Proving Temple's hypothesis for ¹A₁, ³B₂ and ¹B₂ in two electrons on three charges 3/4 (isosceles triangle with apex angle 120°, R = 4 bohr)

Two electrons move in the continuum around fixed point charges: X(1) and X(3) are each a distance R from X(2), at an angle of 120°, where R = 4. In atomic units Ĥ = h₁ + h₂ + 1/r₁₂, with h = −∇²/2 − (3/4)/r_X(1) − (3/4)/r_X(2) − (3/4)/r_X(3). Energies omit the Coulomb energy among the centres, 2·(9/16)/4 + (9/16)/6.928 ≈ 0.362. The point group is C2v, with X(1) at (0, 3.46, −0.67), X(2) at (0, 0, 1.33) and X(3) at (0, −3.46, −0.67). In each of the sectors ¹A₁ (totally symmetric), ³B₂ (transforming like y) and ¹B₂, the levels are E₀ ≤ E₁ ≤ …, with each multiplet counted once. How much repulsion must a bound on E₁ keep for Temple's inequality to bound E₀?

Bounds are rounded outwards (lower ones and ρ down, upper ones up). Gaps and widths come from the printed numbers, and the gaps are rounded up.

For a normalized ψ of K symmetrized correlated Gaussians, λ = ⟨Ĥ⟩ is an upper bound and r = (Ĥ − λ)ψ is the residual. If λ < ρ ≤ E₁, then (Ĥ − E₀)(Ĥ − ρ) ≥ 0, which gives Temple's E₀ ≥ λ − ‖r‖²/(ρ − λ). Even with half its kinetic energy, h is certified to stay above −1.01. So with T the electrons' kinetic energy and any s > 0, Ĥ + c ≥ (T + s)/2 for c = 2.02 + s/2. Dividing the product by Ĥ + c discounts the residual's short wavelengths, and gives the weighted bound E₀ ≥ λ − μ(ρ + c)/(ρ − λ) for a certified μ ≥ 2⟨r|(T + s)⁻¹|r⟩. Both norms are rounded up far enough to cover the rounding of λ.

The states of h below −0.125 are counted by the eigenvalues above 1 of its Birman–Schwinger kernel. Expanding that in 1518 Sturmians, with a bound on the rest, shows that eigenvalue number 29 is at most 0.977, so there are only 28: 12×a₁ + 7×b₂ + 6×b₁ + 3×a₂. Gaussian orbitals |i⟩ approximate those, and 3×b₁ + 3×b₂ + 5×a₁ + a₂ more allow for correlation. Bounds on their residuals prove h ≥ Σ eᵢ|i⟩⟨i| − 0.125(1 − P), where P projects on all 40. These are the main ones used below, with their radius about the centre of charge, their mean inverse distance from each kind of centre (which shows where they sit) and their e:

orbital | √⟨r²⟩ | ⟨1/r_X(1)⟩ | ⟨1/r_X(2)⟩ | e
1a₁ | 2.69 | 0.32 | 0.64 | −0.6837
1b₂ | 3.87 | 0.47 | 0.27 | −0.5701
2a₁ | 3.78 | 0.41 | 0.46 | −0.5045
3a₁ | 4.5 | 0.25 | 0.27 | −0.3435
4a₁ | 6.0 | 0.19 | 0.22 | −0.2823
2b₂ | 5.3 | 0.23 | 0.25 | −0.2812
3b₂ | 7.5 | 0.19 | 0.17 | −0.2396
4b₂ | 6.9 | 0.21 | 0.18 | −0.1901

Without repulsion a configuration has its bare energy, the sum of its e. A state with an electron outside P is only known to lie above −0.6837 − 0.125 = −0.8087, a ceiling on every bound from these orbitals. Bazley's projection restores part of the repulsion: by Cauchy–Schwarz, 1/r₁₂ is at least the operator that is (Q r₁₂ Q)⁻¹ on a set Q of configurations and 0 elsewhere, so that replacement lowers every level. A bound is set either by an eigenvalue of the matrix inside Q or by something left outside. Q starts from the lowest two configurations. Each later step adds the lowest one outside if that holds the bound down, and otherwise the one that gains most at that step. The first few give a certificate: with their bare energies D on a diagonal and a rounded matrix M ≥ Q r₁₂ Q, completing squares in D + M⁻¹ − x leaves as many negative ones as there are eigenvalues below x. That is done with the exact M⁻¹ and shown rounded, without terms under 0.0005, and rounding M and x can leave it a little below the table's row for the same configurations. The conclusions use each table's last row, and not these short certificates. Each table also shows how far below λ the two bounds on E₀ fall with that ρ, rounded up.

¹A₁ has 17·18/2 (a₁⊗a₁) + 10·11/2 (b₂⊗b₂) + 9·10/2 (b₁⊗b₁) + 4·5/2 (a₂⊗a₂) = 263 configurations. With K = 256 (83 s), λ = −1.07636451, ‖r‖² = 0.00201, s = 0.5, c = 2.27 and μ = 5.86×10⁻⁷.

added to Q | its bare energy | ρ set by | ρ | ρ − λ | Temple gap | weighted gap
nothing |  | 1a₁ 2a₁ | −1.189 | −0.11263549 | no bound | no bound
(1a₁)² | −0.6837 − 0.6837 = −1.3674 | (1b₂)² | −1.141 | −0.06463549 | no bound | no bound
1a₁ 2a₁ | −0.6837 − 0.5045 = −1.1882 | Q's matrix | −1.081 | −0.00463549 | no bound | no bound
(1b₂)² | −0.5701 − 0.5701 = −1.1402 | 1a₁ 3a₁ | −1.028 | 0.04836451 | 0.0416 | 0.00001505
1a₁ 3a₁ | −0.6837 − 0.3435 = −1.0272 | (2a₁)² | −1.009 | 0.06736451 | 0.0299 | 0.00001097
(2a₁)² | −0.5045 − 0.5045 = −1.0090 | 1a₁ 4a₁ | −0.966 | 0.11036451 | 0.0183 | 0.00000693
1a₁ 4a₁ | −0.6837 − 0.2823 = −0.9660 | Q's matrix | −0.944 | 0.13236451 | 0.0152 | 0.00000588
all 263 |  | Q's matrix | −0.935 | 0.14136451 | 0.0143 | 0.00000554

In this order it takes three configurations to lift ρ above λ. For the first three, with x = −0.934:

rows of M | rows of M⁻¹, to four decimals | diagonal of D + M⁻¹ − x
3.35  −0.90  0.78 | 0.3235  0.0635  −0.0340 | −0.1099
−0.90  3.83  −1.41 | 0.0635  0.3053  0.0795 | 0.0511
0.78  −1.41  4.79 | −0.0340  0.0795  0.2377 | 0.0315

The quadratic form is about −0.110(v₁ − 0.578v₂ + 0.309v₃)² + 0.0878(v₂ + 0.682v₃)² + 0.0012v₃². Outside Q nothing is below 1a₁ 3a₁ at −1.0272, so E₁ ≥ −1.0272.

³B₂ has 17·10 (a₁⊗b₂) + 9·4 (b₁⊗a₂) = 206 configurations. With K = 256 (84 s), λ = −1.05410836, ‖r‖² = 0.00174, s = 0.5, c = 2.27 and μ = 3.81×10⁻⁷.

added to Q | its bare energy | ρ set by | ρ | ρ − λ | Temple gap | weighted gap
nothing |  | 1b₂ 2a₁ | −1.075 | −0.02089164 | no bound | no bound
1a₁ 1b₂ | −0.6837 − 0.5701 = −1.2538 | Q's matrix | −1.061 | −0.00689164 | no bound | no bound
1b₂ 2a₁ | −0.5701 − 0.5045 = −1.0746 | 1a₁ 2b₂ | −0.965 | 0.08910836 | 0.0196 | 0.00000558
1a₁ 2b₂ | −0.6837 − 0.2812 = −0.9649 | 1a₁ 3b₂ | −0.924 | 0.13010836 | 0.0134 | 0.00000395
1a₁ 3b₂ | −0.6837 − 0.2396 = −0.9233 | 1b₂ 3a₁ | −0.914 | 0.14010836 | 0.0125 | 0.00000369
1b₂ 3a₁ | −0.5701 − 0.3435 = −0.9136 | Q's matrix | −0.898 | 0.15610836 | 0.0112 | 0.00000335
2a₁ 3b₂ | −0.5045 − 0.2396 = −0.7441 | Q's matrix | −0.896 | 0.15810836 | 0.0111 | 0.00000332
all 206 |  | Q's matrix | −0.888 | 0.16610836 | 0.0105 | 0.00000317

In this order it takes two configurations to lift ρ above λ. For the first three, with x = −0.899:

rows of M | rows of M⁻¹, to four decimals | diagonal of D + M⁻¹ − x
5.19  −1.12  −0.14 | 0.2006  0.0363  0.0042 | −0.1542
−1.12  6.18  0.14 | 0.0363  0.1685  −0.0034 | −0.0071
−0.14  0.14  5.48 | 0.0042  −0.0034  0.1827 | 0.1168

The quadratic form is about −0.154(v₁ − 0.235v₂ − 0.027v₃)² + 0.117(v₃ − 0.020v₂)² + 0.0013v₂². Outside Q nothing is below 1a₁ 3b₂ at −0.9233, so E₁ ≥ −0.9233.

¹B₂ has 17·10 (a₁⊗b₂) + 9·4 (b₁⊗a₂) = 206 configurations. With K = 256 (79 s), λ = −0.97251832, ‖r‖² = 0.00215, s = 0.5, c = 2.27 and μ = 7.32×10⁻⁷.

added to Q | its bare energy | ρ set by | ρ | ρ − λ | Temple gap | weighted gap
nothing |  | 1b₂ 2a₁ | −1.075 | −0.10248168 | no bound | no bound
1a₁ 1b₂ | −0.6837 − 0.5701 = −1.2538 | Q's matrix | −0.979 | −0.00648168 | no bound | no bound
1b₂ 2a₁ | −0.5701 − 0.5045 = −1.0746 | 1a₁ 2b₂ | −0.965 | 0.00751832 | 0.286 | 0.00012706
1a₁ 2b₂ | −0.6837 − 0.2812 = −0.9649 | 1a₁ 3b₂ | −0.924 | 0.04851832 | 0.0444 | 0.00002031
1a₁ 3b₂ | −0.6837 − 0.2396 = −0.9233 | 1b₂ 3a₁ | −0.914 | 0.05851832 | 0.0368 | 0.00001697
1b₂ 3a₁ | −0.5701 − 0.3435 = −0.9136 | 1a₁ 4b₂ | −0.874 | 0.09851832 | 0.0219 | 0.00001038
1a₁ 4b₂ | −0.6837 − 0.1901 = −0.8738 | 1b₂ 4a₁ | −0.853 | 0.11951832 | 0.0180 | 0.00000868
all 206 |  | ceiling | −0.809 | 0.16351832 | 0.0132 | 0.00000655

In this order it takes two configurations to lift ρ above λ. For the first three, with x = −0.788:

rows of M | rows of M⁻¹, to four decimals | diagonal of D + M⁻¹ − x
3.64  −0.87  0.40 | 0.2929  0.0699  −0.0134 | −0.1729
−0.87  3.52  −0.65 | 0.0699  0.3073  0.0322 | 0.0207
0.40  −0.65  5.34 | −0.0134  0.0322  0.1922 | 0.0153

The quadratic form is about −0.173(v₁ − 0.404v₂ + 0.078v₃)² + 0.0490(v₂ + 0.546v₃)² + 0.0017v₃². Outside Q nothing is below 1a₁ 3b₂ at −0.9233, so E₁ ≥ −0.9233.

Below, E₀ is enclosed by λ and the smallest gap. Separate Ritz calculations bound E₁ from above. The width of E₀'s enclosure is given relative to the ionization energy (the ion's ground energy, from a separate trial function, less this level's upper bound: −0.683 + 1.076 = 0.393 for ¹A₁, −0.683 + 1.054 = 0.371 for ³B₂, −0.683 + 0.972 = 0.289 for ¹B₂).

sector | leading configurations of E₀ → E₁ (uncertified) | E₀ | width | E₁ | E₁ − E₀
¹A₁ | (1a₁)² (65%) → (1b₂)² (39%) | [−1.07637005, −1.07636451] | 0.0014% | [−0.935, −0.930] | [0.141, 0.147]
³B₂ | 1a₁ 1b₂ (92%) → 1b₂ 2a₁ (90%) | [−1.05411153, −1.05410836] | 0.00085% | [−0.888, −0.885] | [0.166, 0.170]
¹B₂ | 1a₁ 1b₂ (81%) → not identified | [−0.97252487, −0.97251832] | 0.0023% | [−0.809, −0.796] | [0.163, 0.177]

The second Ritz value of ψ's Gaussians, −0.786 in ¹B₂, is above E₁ and would be a false ρ. The lowest triplet is ³B₂, as the same methods give ³A₁ ≥ −0.9628, ³B₁ ≥ −0.8377 and at least −0.8087 in every other sector.